Weighted clusters for the spin-1/2 Heisenberg model on the bilayer square lattice, J = (1, 1)

Spins 1/2 sit on the infinite bilayer square lattice. Its 2D cell has two sites (A1, A2), and A1(1,0) is A1 shifted by (1,0) cells. Each cell's five bonds form two symmetry classes:
class 1, J₁ = 1: A1–A1(1,0), A1–A1(0,1), A2–A2(1,0), A2–A2(0,1) (in a layer, making separate nets)
class 2, J₂ = 1: A1–A2 (rungs, making dimers)
H = Σ J Sᵢ·Sⱼ counts each bond once, with ħ = 1. Bound the ground-state energy per site, e.

Bounds are rounded outwards (lower ones down, upper ones up), and a tiny safety margin can shift even round values. Unless stated otherwise, gaps and percentages come from the printed numbers.

Let c₁, c₂ be the means of ⟨S·S⟩ over each class. Then e = 2c₁ + 0.5 c₂. Adding angular momenta shows 4c₁ + c₂ ≥ −7/4 on a five-arm star (A1, A2, A1(1,0), A1(−1,0), A1(0,1), A1(0,−1)). Multiplying by 0.5 gives e ≥ −0.8750.

Any state bounds e from above. These repeat a unit along the given cell vectors, perhaps with commuting or disjoint gates on top, so that interval arithmetic can evaluate them on the infinite lattice.
optimized unit | repeated by | e ≤
four unentangled spins | (1,1) (1,−1) | −0.625 + 10⁻⁶
four spins with 10 commuting gates exp(−iθSᶻSᶻ), one a bond, in local axes | (1,1) (1,−1) | −0.7617
one 16-site cluster | (2,2) (2,−2) | −0.7353
one 16-site cluster joined by four 4-site gates | (2,2) (2,−2) | −0.7794

For Anderson's cluster bound, spread one cell's total couplings, 4 for c₁ and 1 for c₂, over the matching terms in a cluster, to make an operator W. Averaged over its symmetry copies, ⟨W⟩ = 2e in the ground state, so e ≥ λ/2 for its lowest eigenvalue λ. The weights can be tuned, and other terms added with weights that cancel over equivalent places, since neither changes that average. These are six of 43 clusters tried with tuned weights, each the best trade-off of bound and simplicity in its size range, except III, picked as a weaker contrast:
I, A1 with four of its five neighbours: A1, A1(−1,0), A1(0,1), A1(0,−1), A2
II, A1 with its five neighbours: A1, A2, A1(1,0), A1(−1,0), A1(0,1), A1(0,−1)
III, a class-1 square with four of its twelve neighbours: A1, A1(1,0), A1(1,1), A1(0,1), A2, A2(1,0), A2(0,1), A2(1,1)
IV, a class-1 bond with its eight neighbours and one further site: A1, A1(1,0), A2, A2(1,0), A1(0,1), A1(0,−1), A1(1,1), A1(1,−1), A1(−1,0), A1(2,0), A2(−1,0)
V, a class-1 square with nine of its twelve neighbours: A1, A1(1,0), A1(1,1), A1(0,1), A2(0,1), A2, A2(1,1), A1(−1,0), A1(1,2), A1(−1,1), A1(0,2), A1(0,−1), A1(2,1)
VI, a class-1 square with its twelve neighbours: A1, A1(1,0), A1(1,1), A1(0,1), A2, A2(1,0), A2(0,1), A2(1,1), A1(−1,0), A1(0,−1), A1(2,0), A1(1,−1), A1(−1,1), A1(0,2), A1(2,1), A1(1,2)

The table has certified lower bounds on e, with the number of free weights in brackets. The gap is from a row's best bound to the best trial state's energy, relative to that energy's magnitude, 0.7794.
cluster | sites | bonds by class | equal weights | tuned weights | added pair terms | added four-site terms | gap | seconds
I | 5 | 3+1 | −0.9426 | −0.9426 (1) | −0.9426 (2) | −0.9426 (3) | 21% | <0.1
II | 6 | 4+1 | −0.8751 | none free | none free | none free | 12% | <0.1
III | 8 | 8+4 | −1.0504 | none free | none free | none free | 35% | 0.1
IV | 11 | 11+3 | −0.9746 | −0.8696 (9) | −0.8548 (28) | not run | 9.7% | 1
V | 13 | 14+3 | −0.9172 | −0.8541 (7) | −0.8308 (31) | not run | 6.6% | 4
VI | 16 | 20+4 | −0.9424 | −0.8480 (3) | −0.8299 (9) | not run | 6.5% | 18
On VI, tuned weights close 58% of the gap from −0.9424 and added pair terms 11%. The 6 sites of II beat the 8 of III by 0.1753.

Number the sites of V from 1 to 13. Each row's terms share its weight evenly.
for | terms | equal weight | mean in a ground state of that W | tuned weight
c₁ | 1–2, 2–3 | 4/7 | −0.342 | 0.61
c₁ | 1–4, 3–4 | 4/7 | −0.282 | 1.38
c₁ | 1–8, 3–9 | 4/7 | −0.282 | 0.57
c₁ | 1–12, 3–13 | 4/7 | −0.362 | 0.57
c₁ | 4–10, 4–11 | 4/7 | −0.309 | 0.74
c₁ | 5–6, 5–7 | 4/7 | −0.417 | 0.08
c₁ | 8–10, 9–11 | 4/7 | −0.586 | 0.05
c₂ | 1–6, 3–7 | 2/3 | −0.369 | 0.59
c₂ | 4–5 | 1/3 | −0.341 | 0.41
Equal weights let c₁ be −0.586 on 8–10 but −0.282 on the equivalent 1–8. Tuning gives these two terms the weights 0.025 and 0.29, and both means become −0.340 in a mixture of the tuned W's lowest states. For total Sᶻ = 1/2, 3/2, 5/2, 7/2, 9/2, W's lowest levels are −1.7082, −1.7082, −1.6299, −1.4986, −1.2006, and no other sector goes below the least of them. With these rounded weights, interval Cholesky factorization proves W ≥ −1.7082, so e ≥ −0.8541.

That optimum still tells apart operators that the lattice makes equivalent. Added terms equalize the sets (a), (b) and (c) in turn, each the best of up to four tried, using 16 of the 24 further free weights.
set | added terms | mean just before its turn | weight
(a) | S·S on 1–3 | 0.199 | −1.094
(a) | S·S on 1–10, 3–11 | 0.236 | 0.159
(a) | S·S on 2–4 | 0.234 | 0.324
(a) | S·S on 2–12, 2–13 | 0.239 | 0.209
(a) | S·S on 4–8, 4–9 | 0.219 | −0.013
(a) | S·S on 6–7 | 0.231 | 0.199
(a) | S·S on 8–12, 9–13 | 0.249 | 0.26
(a) | S·S on 10–11 | 0.248 | −0.044
(b) | S·S on 1–5, 3–5 | 0.233 | 0.119
(b) | S·S on 2–6, 2–7 | 0.231 | −0.32
(b) | S·S on 4–6, 4–7 | 0.228 | −0.334
(b) | S·S on 5–10, 5–11 | 0.238 | 0.046
(b) | S·S on 6–8, 7–9 | 0.233 | 0.266
(b) | S·S on 6–12, 7–13 | 0.243 | 0.223
(c) | S·S on 1–9, 3–8 | −0.226 | −0.001
(c) | S·S on 1–13, 3–12 | −0.217 | 0.079
(c) | S·S on 2–10, 2–11 | −0.225 | −0.023
(c) | S·S on 8–11, 9–10 | −0.229 | −0.025
(c) | S·S on 10–12, 11–13 | −0.247 | −0.03
The nine earlier weights are now 0.789, 1.072, 0.911, 0.905, 0.288, 0.02, 0.015, 0.858, 0.142. With this rounding, W ≥ −1.6704, so e ≥ −0.8352, a gain of 0.0189. With unrounded weights, the three steps bring 90%, 8% and 2% of the gain. The table's −0.8308 comes from a separate certificate, with all 31 free weights tuned to seven decimals.

The best lower bound is the table's entry for VI with added pair terms, whose certificate isn't printed. So −0.8299 ≤ e ≤ −0.7794, which is 0.1544 to 0.2049 below the unentangled state's −0.625. Quantum Monte Carlo on 968 sites at temperature 1/40 gives an uncertified −0.7865 ± 0.0001, 86% of the way from the lower bound to the upper.
uncertified mean | optimum of cluster VI | best trial state | difference × coefficient in e
c₁ | −0.3303 | −0.3099 | 0.0408
c₂ | −0.3385 | −0.3191 | 0.0097
The last column adds up to 0.0505, which is cluster VI's gap.

Retuning cluster V, without added terms, at other values of J₂ gives these bounds, beside its uncertified means:
J₂ | e ≥ | c₁ | c₂
0.25 | −0.7493 | −0.36 | −0.20
0.5 | −0.7780 | −0.36 | −0.26
0.75 | −0.8132 | −0.35 | −0.31
1.25 | −0.9003 | −0.33 | −0.39
1.5 | −0.9513 | −0.32 | −0.43
2 | −1.0664 | −0.29 | −0.49
Used as a trial state at another J₂, the original ground state has energy e + (0.5 c₂)(J₂ − 1), which can't be below that row's bound. Since e ≤ −0.7794, J₂ = 2 gives c₂ ≥ (−1.0664 + 0.7794)/0.5 ≥ −0.574 and J₂ = 0.25 gives c₂ ≤ (−0.7493 + 0.7794)/(−0.375) ≤ −0.080.